The equation of state of the Hubbard model with correlated hopping on the orthogonal-dimer chain

Spin-½ electrons move on an infinite one-dimensional lattice with sites A, B, C and D in each cell. Each cell's bonds, with the far end's cell offset in brackets, are of three types:
  α (sides): A–B, A–C, B–D, C–D
  β (dimers): B–C
  γ (dimers): D–A(1)
Each site has three bonds.

  H = Σ_bonds [−t T_ij + κ(X_ij + X_ji)] + Σ_sites U d_i,

with T_ij = Σ_σ (c†_iσ c_jσ + h.c.), n_i = n_i↑ + n_i↓, d_i = n_i↑ n_i↓ and X_ij = Σ_σ (c†_iσ c_jσ + h.c.) n_i,−σ. Here t = 1, κ = 0.2 and U = 2. Let e(n) be the ground-state energy per site at n electrons per site. What do bounds on it prove about the chemical potential, the charge gap at n = 1/4 and phase separation?

Bounds are rounded outwards (lower ones down, upper ones up), and the lines' intercepts down; a tiny safety margin can shift even round values. Percentages come from the printed numbers.

Lower bounds come from Anderson's argument. In a symmetry-averaged state equivalent terms have equal means, so one cell of H − μ Σ n_i has the same mean as any cluster operator h with the same total coefficient for each type of term. That mean is at least the lowest level of h over all particle numbers. The equivalent sites are A ~ D and B ~ C. The coefficients are optimized on the sites B0 C0 D0 A1, and then on A0 B0 C0 D0 A1 B1 C1 D1, there with T_ij and S_i·S_j allowed on further pairs (S_i the spin at i), in 4 s a point. Sites are named by position, so B1 is site B of cell 1. Upper bounds are from matrix-product states of bond dimension up to 56. The gap between the two is given relative to the energy that the upper bound gains over uncorrelated sites, filled at random so as to minimize just the on-site terms.

At n = 1/4, with sites numbered from 1 as listed, the coefficients on four sites, at μ = −2.28, round to
  h = −4(T_13 + T_23)/2 − T_12 − T_34 + 0.8(X_31 + X_32)/2 + 0.8(X_13 + X_23)/2 + 0.4(X_12 + X_21)/2 + 0.2 X_34 + 0.2 X_43 + 2 d_3 + 2 d_4 + 4(d_1 + d_2)/2 + 4.28 n_3 + 0.28 n_4 + 4.56(n_1 + n_2)/2.
With 0, 1, 2, … electrons the lowest levels are about 0.00, −0.720, −0.712, 0.56, 2.86, 7.24, 12.12, 19.06, 26.24. The proved minimum gives e ≥ [−0.7201 − 2.28]/4 ≥ −0.7501.

The table's other lower bounds, including all those on 8 sites, come from separate certificates that are not shown. Unless stated otherwise, what follows uses the better lower bound in each row. Each certificate holds at every density, as a line of slope μ below e(n).
n | lower bound, 4 sites | lower bound, 8 sites | upper bound | uncorrelated sites | gap | the better bound's line
1/8 | −0.3751 | −0.3751 | −0.3649 | 0 | 2.8% | −0.0001 − 3n
1/4 | −0.7501 | −0.7082 | −0.6863 | 0 | 3.2% | −0.1655 − 2.171n
1/2 | −1.2711 | −1.1403 | −1.1196 | 0 | 1.8% | −0.5383 − 1.204n
3/4 | −1.2833 | −1.1053 | −1.0633 | 0 | 3.9% | −1.9146 + 1.079n
1 | −0.8478 | −0.7086 | −0.6787 | 0 | 4.4% | −2.6946 + 1.986n
5/4 | −0.3124 | −0.1932 | −0.1594 | 0.5000 | 5.1% | −3.1957 + 2.402n
3/2 | 0.3248 | 0.4409 | 0.4733 | 1.0000 | 6.2% | −3.4771 + 2.612n
13/8 | 0.7436 | 0.7892 | 0.8070 | 1.2500 | 4.0% | −3.9217 + 2.899n
7/4 | 1.1623 | 1.1635 | 1.1818 | 1.5000 | 5.8% | −4.2825 + 3.112n
Exactly, e(0) = 0 and e(2) = 2.

Since e is convex, its slopes on either side of n lie between those of any chords to a lower and a higher density. The best chords give:
  n = 1/8: μ ≥ (−0.3751 − 0)/0.125 ≥ −3.01 and μ ≤ (−0.6863 + 0.3751)/0.125 ≤ −2.48
  n = 1/4: μ ≥ (−0.7082 + 0.3649)/0.125 ≥ −2.75 and μ ≤ (−1.1196 + 0.7082)/0.25 ≤ −1.64
  n = 1/2: μ ≥ (−1.1403 + 0.6863)/0.25 ≥ −1.82 and μ ≤ (−1.0633 + 1.1403)/0.25 ≤ 0.31
  n = 3/4: μ ≥ (−1.1053 + 1.1196)/0.25 ≥ 0.05 and μ ≤ (−0.6787 + 1.1053)/0.25 ≤ 1.71
  n = 1: μ ≥ (−0.7086 + 1.0633)/0.25 ≥ 1.41 and μ ≤ (−0.1594 + 0.7086)/0.25 ≤ 2.20
  n = 5/4: μ ≥ (−0.1932 + 0.6787)/0.25 ≥ 1.94 and μ ≤ (0.4733 + 0.1932)/0.25 ≤ 2.67
  n = 3/2: μ ≥ (0.4409 + 0.1594)/0.25 ≥ 2.40 and μ ≤ (0.8070 − 0.4409)/0.125 ≤ 2.93
  n = 13/8: μ ≥ (0.7892 + 0.1594)/0.375 ≥ 2.52 and μ ≤ (1.1818 − 0.7892)/0.125 ≤ 3.15
  n = 7/4: μ ≥ (1.1635 − 0.8070)/0.125 ≥ 2.85 and μ ≤ (2 − 1.1635)/0.25 ≤ 3.35
The charge gap at n = 1/4, the jump of the slope, is at most −1.64 + 2.75 = 1.11. Chords cannot show that it is positive.

If two densities coexist, e is linear between them. That rules out these pairs, and any that enclose them:
  0 and 1/4: mixed with weights 1/2 and 1/2, they have energy at least −0.3541, but e(1/8) ≤ −0.3649;
  1/8 and 1/2: mixed with weights 2/3 and 1/3, they have energy at least −0.6302, but e(1/4) ≤ −0.6863;
  1/4 and 3/4: mixed with weights 1/2 and 1/2, they have energy at least −0.9068, but e(1/2) ≤ −1.1196;
  1/2 and 1: mixed with weights 1/2 and 1/2, they have energy at least −0.9245, but e(3/4) ≤ −1.0633;
  3/4 and 5/4: mixed with weights 1/2 and 1/2, they have energy at least −0.6493, but e(1) ≤ −0.6787;
  1 and 3/2: mixed with weights 1/2 and 1/2, they have energy at least −0.1339, but e(5/4) ≤ −0.1594;
  5/4 and 7/4: mixed with weights 1/4 and 3/4, they have energy at least 0.8243, but e(13/8) ≤ 0.8070;
  13/8 and 2: mixed with weights 2/3 and 1/3, they have energy at least 1.1928, but e(7/4) ≤ 1.1818.

At a given μ the density minimizes e − μn. A line a + sn and a trial value Φ of e − μn then require a + (s − μ)n ≤ Φ.
  At μ = −2 the state with n = 1/4 reaches −0.1863, so n ≥ (−0.1863 + 0.0001)/(−3 + 2) ≥ 0.18 and n ≤ (−0.1863 + 0.5383)/(−1.204 + 2) ≤ 0.45.
  At μ = −0.5 the state with n = 1/2 reaches −0.8696, so n ≥ (−0.8696 + 0.5383)/(−1.204 + 0.5) ≥ 0.47 and n ≤ (−0.8696 + 1.9146)/(1.079 + 0.5) ≤ 0.67.
  At μ = 0.5 the state with n = 3/4 reaches −1.4383, so n ≥ (−1.4383 + 0.5383)/(−1.204 − 0.5) ≥ 0.52 and n ≤ (−1.4383 + 1.9146)/(1.079 − 0.5) ≤ 0.83.
  At μ = 2 the state with n = 1 reaches −2.6787, so n ≥ (−2.6787 + 1.9146)/(1.079 − 2) ≥ 0.82 and n ≤ (−2.6787 + 3.1957)/(2.402 − 2) ≤ 1.29.